Exact dimer ground states of the spin-1 diamond chain

Each cell n ∈ ℤ has spins aₙ, bₙ and cₙ of length 1 (ħ = 1), in that order. With Tₙ = aₙ + bₙ,

H = D + λV, D = Σₙ 0.5 Tₙ², V = Σₙ [cₙ·Tₙ₊₁ + cₙ·Tₙ].

Singlets on these dimers have energy 0. Bracket the range −λ₋ ≤ λ ≤ λ₊ in which no state is lower.

If C is a spin, or a sum of spins, outside a dimer of total spin T, and has length at most ℓ, then −r T²/2 ≤ C·T ≤ ℓ T²/2, with r = 1 for ℓ = ½ and ℓ + 1 otherwise, the triplet being the worst case. H ≥ 0 as long as each dimer's term in D pays for its terms in λV.

For λ > 0, the terms of V, grouped by dimer, obey (cₙ₋₁ + cₙ)·Tₙ ≥ −3 Tₙ²/2, so λ₊ ≥ 1/3.

Any state with ⟨λV⟩ < 0 wins once |λ| > ⟨D⟩/|⟨V⟩|. Trial states that gained little or nothing are left out. As a product state that repeats every two cells, couple a₁ with b₁ to a singlet, so that ⟨a₁·b₁⟩ = −2; likewise c₁ with a₂; likewise b₂ with c₂. Per cell this has ⟨D⟩ = 1 and ⟨V⟩ = −2, so λ₊ ≤ 1/2. The best state of a finite run, with singlets and unpolarized lone spins elsewhere, gives λ₊ ≤ 1/3 on c₁…c₂ (total spin 1). So λ₊ = 1/3 exactly. The upper bound comes from the finite run c₁…c₂, by a separate certificate that is not printed.

For λ < 0, the terms of −V, grouped by dimer, obey −(cₙ₋₁ + cₙ)·Tₙ ≥ −2 Tₙ²/2, so λ₋ ≥ 1/2.

As a product state that repeats every cell, point a₁, b₁, c₁ up. Per cell this has ⟨D⟩ = 3 and ⟨V⟩ = 4, so λ₋ ≤ 3/4. Finite runs give λ₋ ≤ 1/2 on c₁…c₂ (total spin 3). So λ₋ = 1/2 exactly. The upper bound comes from the finite run c₁…c₂, by a separate certificate that is not printed.